Interstitial ordering on the fcc lattice, with a hard core, V₄, V₅, V₆ and V₇

The infinite fcc lattice consists of the integer points (x, y, z) with x + y + z even, with metric R² = x² + y² + z². Each site has an occupation n = 0 or 1, and H = Σ V nᵢnⱼ, counting each pair once, with couplings labelled by symmetry class. No two particles may form a pair of class 1, 2 or 3. The particles model guest atoms in the octahedral holes of an fcc host, ignoring any lower symmetry of the host.

class | R² | example | pairs per site
1 | 2 | (0,0,0) to (1,1,0) | 6
2 | 4 | (0,0,0) to (2,0,0) | 3
3 | 6 | (0,0,0) to (2,1,1) | 12
4 | 8 | (0,0,0) to (2,2,0) | 6
5 | 10 | (0,0,0) to (3,1,0) | 12
6 | 12 | (0,0,0) to (2,2,2) | 4
7 | 14 | (0,0,0) to (3,2,1) | 24

Bound the least energy per site E₀ at each filling θ from 0 to close packing, for (V₄, V₅, V₆, V₇) = (5, −4, −5, −4), (6, 6, 1, 3) and (3, 1, −1, 2).

With spatial averages θ = ⟨n⟩ and P = ⟨nᵢnⱼ⟩, the energy per site is E = 6V₄P₄ + 12V₅P₅ + 4V₆P₆ + 24V₇P₇. An inequality that holds in every state of a small cluster can be averaged over all the cluster's symmetry images. That makes it a linear constraint on these moments in any configuration, periodic or not. Below, a, b, c, … are the values on a cluster's sites, in order, and brackets give the classes of their pairs. Coexisting domains of two structures attain the chord between their points (θ, E). Kanamori's method proves a chord to be E₀ by writing E minus the chord as a sum of nonnegative terms.

For (5, −4, −5, −4), E = 30P₄ − 48P₅ − 20P₆ − 96P₇. A search of periodic cells suggests these structures, with moments (θ, P₄, P₅, P₆, P₇):
I: the empty lattice; (0, 0, 0, 0, 0); E = 0
II: particles only where 4x − y + 3z ≡ 0 mod 13 (13-site cell); (1/13, 0, 1/52, 1/52, 1/104); E = −29/13
III: particles only at (0,0,0), with periods (2,2,0), (2,0,2), (0,2,2) (8-site cell); (1/8, 1/8, 0, 0, 0); E = 15/4

On the 8-site cluster a (1,0,−1), b (0,1,−1), c (1,−1,0), d (0,0,0), e (−1,1,0), f (0,−1,1), g (−1,0,1), k (2,2,2), add these lines, whose means follow the arrows:
  k → θ
  ag + bf + ce → 3P₄
  −dk → −P₆
  −(ak + bk + ck + ek + fk + gk) → −6P₇
Over 22 allowed states the least sum is 0, so L₁ = θ + 3P₄ − P₆ − 6P₇ ≥ 0.
On the 12-site cluster a (−2,0,0), b (0,0,0), c (1,1,0), d (−2,2,0), e (0,2,0), f (1,0,1), g (1,2,1), k (−2,0,2), l (0,0,2), m (1,1,2), o (−2,2,2), p (0,2,2) [34 pairs excluded; ae, al, ao, bd, bk, bp, dk, dp, el, eo, kp, lo in class 4; ac, af, cd, dg, fk, go, km, mo in 5; ap, bo, dl, ek in 6; ag, am, ck, co, df, dm, fo, gk in 7], the integer N = b+c+e+f+g+l+m+p−a−d−k−o has ⟨N⟩ = 4θ and ⟨N²⟩ = 12θ − 8P₄ − 16P₅ − 8P₆ − 16P₇, so N(N−1) ≥ 0 gives L₂ = θ − P₄ − 2P₅ − P₆ − 2P₇ ≥ 0.
On a (1,−1,0), b (0,0,0), c (2,0,0), d (−1,1,0), e (1,1,0), f (0,2,0), g (2,2,0), k (0,−1,1), l (2,−1,1), m (−1,0,1), o (1,0,1), p (0,1,1), r (2,1,1), s (−1,2,1), t (1,2,1), u (1,−1,2), v (0,0,2), w (2,0,2), β (−1,1,2), γ (1,1,2), ζ (0,2,2), η (2,2,2), add:
  2(g + l + s + η) + a + d + u + β → 12θ
  −(aγ + dγ + eu + eβ) − 2(bg + lp + os + vη) → −12P₄
  −(af + at + cd + dr + rβ + tu + uζ + wβ) − 2(ag + dg + gl + gs + lt + lη + rs + sη + uη + βη) → −28P₅
  −2(bη + gv) → −4P₆
  −(as + aζ + cβ + dl + dw + fu + lβ + su) − 2(aη + cs + dη + fl + gk + gm + gu + gβ + kη + lζ + mη + sw) → −32P₇
Over 150 allowed states the least sum is 0, so L₃ = 3θ − 3P₄ − 7P₅ − P₆ − 8P₇ ≥ 0.
Chord I–II is exact, as E + 29θ = (29/4)L₁ + (33/4)L₂ + (9/2)L₃ + 30P₄ ≥ 0.
On a (1,−1,0), b (0,0,0), c (2,0,0), d (−1,1,0), e (1,1,0), f (0,2,0), g (−1,0,1), k (−1,2,1), l (1,2,1), m (1,0,3), add:
  2m → 2θ
  −(gm + lm) → −2P₄
  −(am + cm) − 2(bm + em) → −6P₅
  −2km → −2P₆
  ak + ck − (dm + fm) → 0, in class 7
Over 38 allowed states the least sum is 0, so L₄ = θ − P₄ − 3P₅ − P₆ ≥ 0.
On a (1,0,−1), b (0,1,−1), c (2,1,−1), d (1,2,−1), e (0,0,0), f (2,0,0), g (−1,1,0), k (1,1,0), l (0,2,0), m (2,2,0), o (1,0,1), p (0,1,1), r (2,1,1), s (1,2,1), add:
  −(a + b + c + d + e + f + g + k + l + m + o + p + r + s) → −14θ
  as + br + cp + do + em + fl → 6P₄
  cg + fg + gm + gr → 4P₅
Over 25 allowed states the least sum is −1, so L₅ = 1 − 14θ + 6P₄ + 4P₅ ≥ 0.
Chord II–III is exact, as E − ((622/5)θ − 59/5) = (32/5)L₂ + (52/5)L₃ + (16/5)L₄ + (59/5)L₅ ≥ 0.
Also 1/8 − θ = (3/4)L₄ + (1/8)L₅ + (7/4)P₅ + (3/4)P₆, so III is close-packed.

So at chemical potential μ the ground state has θ = 1/13 for −29 < μ < 622/5. A linear program at fixed θ also bounds E₀, starting from the range that the one-site moment leaves each term alone (Fréchet's inequalities). The table gives its bound at the θ of II and III as larger clusters are admitted, and the worst gap there, relative to |E| = 15/4 of III.

θ | 1/13 | 1/8 | gap
each term alone (Fréchet) | −164/13 | −41/2 | 647%
plus L on ≤ 8 sites | −86/13 | −43/4 | 387%
plus L on ≤ 10 sites | −34/13 | −17/4 | 213%
plus L on ≤ 12 sites | −32/13 | −4 | 207%
plus L on ≤ 14 sites | −32/13 | 15/4 | 6.2%
plus L on ≤ 22 sites | −29/13 | 15/4 | 0

For (6, 6, 1, 3), E = 36P₄ + 72P₅ + 4P₆ + 72P₇. The candidates are:
I: θ = 0, E = 0
IV: particles only at (0,0,0), with periods (3,3,0), (3,0,3), (0,3,3) (27-site cell); (1/27, 0, 0, 0, 0); E = 0
V: particles only at (0,0,0), with periods (2,2,2), (2,−2,2), (−2,2,2) (16-site cell); (1/16, 0, 0, 1/16, 0); E = 1/4
VI: particles only at (0,0,0), (2,2,0), (0,2,2), with periods (4,0,0), (0,4,0), (0,0,4) (32-site cell); (3/32, 1/16, 0, 0, 0); E = 9/4
III: θ = 1/8, E = 9/2

Chord I–IV is exact, as E = 36P₄ + 72P₅ + 4P₆ + 72P₇ ≥ 0.
On a (1,0,−1), b (0,1,−1), c (2,1,−1), d (1,2,−1), e (1,−1,0), f (0,0,0), g (2,0,0), k (−1,1,0), l (1,1,0), m (3,1,0), o (0,2,0), p (2,2,0), r (0,−1,1), s (2,−1,1), t (−1,0,1), u (1,0,1), v (3,0,1), w (0,1,1), β (2,1,1), γ (1,2,1), ζ (0,0,2), η (2,0,2), κ (1,1,2), ξ (0,2,2), π (2,2,2), add:
  −(k + m + t + v) − 2(a + b + c + d + e + f + g + l + o + p + r + s + u + w + β + γ + ζ + η + κ + ξ + π) → −46θ
  2(aγ + br + bβ + cs + cw + du + eκ + fp + fη + fξ + go + gζ + gπ + oζ + oπ + pη + pξ + rβ + sw + ζπ + ηξ) + at + av + ek + em + kκ + mκ + tγ + vγ → 50P₄
  2(aζ + aη + aκ + bζ + bκ + bξ + cη + cκ + cπ + de + dκ + dξ + dπ + eo + ep + eγ + or + ps + rγ + rξ + sγ + sπ) + bm + ck + fm + fv + gk + gt + kp + kβ + mo + mw + rv + st + tβ + tη + vw + vζ → 60P₅
  2(bs + cr + fπ + gξ + oη + pζ) + dt + dv → 14P₆
  2(aξ + aπ + bη + bπ + cζ + cξ + dr + ds + dζ + dη + eξ + eπ + os + pr + rπ + sξ) + bv + ct + ks + kη + kπ + mr + mζ + mξ + ov + pt + tπ + vξ → 44P₇
Over 237 allowed states the least sum is −2, so L₆ = 1 − 23θ + 25P₄ + 30P₅ + 7P₆ + 22P₇ ≥ 0.
Chord IV–V is not proved: E − ((108/11)θ − 108/253) = (108/253)L₆ + (6408/253)P₄ + (14976/253)P₅ + (256/253)P₆ + (1440/23)P₇ ≥ 0 falls 16/253 short, at moments (1/23, 0, 0, 0, 0) for which no structure was found.
On a (1,0,−1), b (0,1,−1), c (2,1,−1), d (1,2,−1), e (1,−1,0), f (0,0,0), g (2,0,0), k (−1,1,0), l (1,1,0), m (0,2,0), o (2,2,0), p (0,−1,1), r (2,−1,1), s (−1,0,1), t (1,0,1), u (0,1,1), v (2,1,1), w (−1,2,1), β (1,2,1), γ (1,−1,2), ζ (0,0,2), η (2,0,2), κ (−1,1,2), ξ (1,1,2), π (0,2,2), add:
  −2(o + η + π) − 3(a + b + c + d + e + k + p + r + s + w + γ + κ) − 4(g + m + ζ) − 6(f + l + t + u + v + β + ξ) → −96θ
  3(aβ + bv + cu + dt + eξ + kξ + lγ + lκ + pv + ru + sβ + tw) + 2(fo + fη + fπ + gm + gζ + mζ) → 48P₄
  3(aγ + aξ + bκ + bξ + ck + cξ + de + dξ + eβ + kv + pw + pβ + rs + rβ + sv + vw + vκ + βγ) + 2(aη + bπ + eo + ko + pπ + sη) + aζ + bζ + cη + dπ + em + gk + gs + mp + or + ow + γπ + ηκ → 78P₅
  3(cw + cγ + dr + dκ + rκ + wγ) + cζ + cπ + dζ + dη + gw + gκ + mr + mγ + oγ + oκ + rπ + wη − (aπ + bη + eπ + kη + op + os) → 24P₇
Over 214 allowed states the least sum is −6, so L₇ = 1 − 16θ + 8P₄ + 13P₅ + 4P₇ ≥ 0.
On a (1,0,−1), b (0,1,−1), c (2,1,−1), d (1,2,−1), e (1,−1,0), f (0,0,0), g (2,0,0), k (−1,1,0), l (1,1,0), m (0,2,0), o (2,2,0), p (0,−1,1), r (2,−1,1), s (−1,0,1), t (1,0,1), u (0,1,1), v (2,1,1), w (−1,2,1), β (1,2,1), γ (1,−1,2), ζ (0,0,2), η (2,0,2), κ (−1,1,2), ξ (1,1,2), π (0,2,2), ρ (2,2,2), add:
  −3(a + b + c + d + e + k + p + r + s + w + γ + κ) − 4(f + g + m + o + ζ + η + π + ρ) − 6(l + t + u + v + β + ξ) → −104θ
  3(aβ + bv + cu + dt + eξ + kξ + lγ + lκ + pv + ru + sβ + tw) + 2(fo + fη + fπ + gm + gζ + gρ + mζ + mρ + oη + oπ + ζρ + ηπ) → 60P₄
  3(aγ + aξ + bκ + bξ + ck + cξ + de + dξ + eβ + kv + pw + pβ + rs + rβ + sv + vw + vκ + βγ) + 2(aη + bπ + cη + cρ + dπ + dρ + eo + ko + or + ow + pπ + rρ + sη + wρ + γπ + γρ + ηκ + κρ) + aζ + bζ + em + gk + gs + mp → 96P₅
  2(fρ + gπ + mη + oζ) → 8P₆
  3(cw + cγ + dr + dκ + rκ + wγ) + 2(aρ + bρ + cπ + dη + eρ + kρ + oγ + oκ + pρ + rπ + sρ + wη) + aπ + bη + cζ + dζ + eπ + gw + gκ + kη + mr + mγ + op + os → 54P₇
Over 300 allowed states the least sum is −6, so L₈ = 3 − 52θ + 30P₄ + 48P₅ + 4P₆ + 27P₇ ≥ 0.
Chord V–VI is exact, as E − (64θ − 15/4) = (3/4)L₇ + L₈ + (57/4)P₅ + 42P₇ ≥ 0.
Chord VI–III is exact, as E − (72θ − 9/2) = (9/2)L₇ + (27/2)P₅ + 4P₆ + 54P₇ ≥ 0.
So θ = 3/32 for 64 < μ < 72. This leaves out the structures next to an unproved chord.

For (3, 1, −1, 2), E = 18P₄ + 12P₅ − 4P₆ + 48P₇. The candidates are:
I: θ = 0, E = 0
V: θ = 1/16, E = −1/4
III: θ = 1/8, E = 9/4

Chord I–V is exact, as E + 4θ = 4L₄ + 22P₄ + 24P₅ + 48P₇ ≥ 0.
On the sites of L₈, add:
  12ρ − 2(o + η + π) − 3(a + b + c + d + e + k + p + r + s + w + γ + κ) − 6(f + g + l + m + t + u + v + β + ζ + ξ) → −90θ
  6(gm + gζ + mζ) + 3(aβ + bv + cu + dt + eξ + kξ + lγ + lκ + pv + ru + sβ + tw) + 2(fo + fη + fπ) − 6(gρ + mρ + ζρ) → 42P₄
  3(aζ + aξ + bζ + bξ + cξ + dξ + em + eβ + gk + gs + kv + mp + pβ + rβ + sv + vw + vκ + βγ) + aη + bπ + cη + dπ + eo + ko + or + ow + pπ + sη + γπ + ηκ − 6(cρ + dρ + rρ + wρ + γρ + κρ) → 30P₅
  2(gπ + mη + oζ) − 12fρ → −6P₆
  9(cw + cγ + dr + dκ + rκ + wγ) + 3(aκ + bγ + cs + cζ + dp + dζ + ew + gw + gκ + kr + mr + mγ) + aπ + bη + cπ + dη + eπ + kη + op + os + oγ + oκ + rπ + wη → 102P₇
Over 300 allowed states the least sum is −6, so L₉ = 1 − 15θ + 7P₄ + 5P₅ − P₆ + 17P₇ ≥ 0.
Chord V–III is exact, as E − (40θ − 11/4) = (33/20)L₄ + (2/5)L₇ + (47/20)L₉ + (129/20)P₇ ≥ 0.
So θ = 1/16 for −4 < μ < 40.

The searches whose results were kept took 1 s, with candidate clusters and inequalities already listed.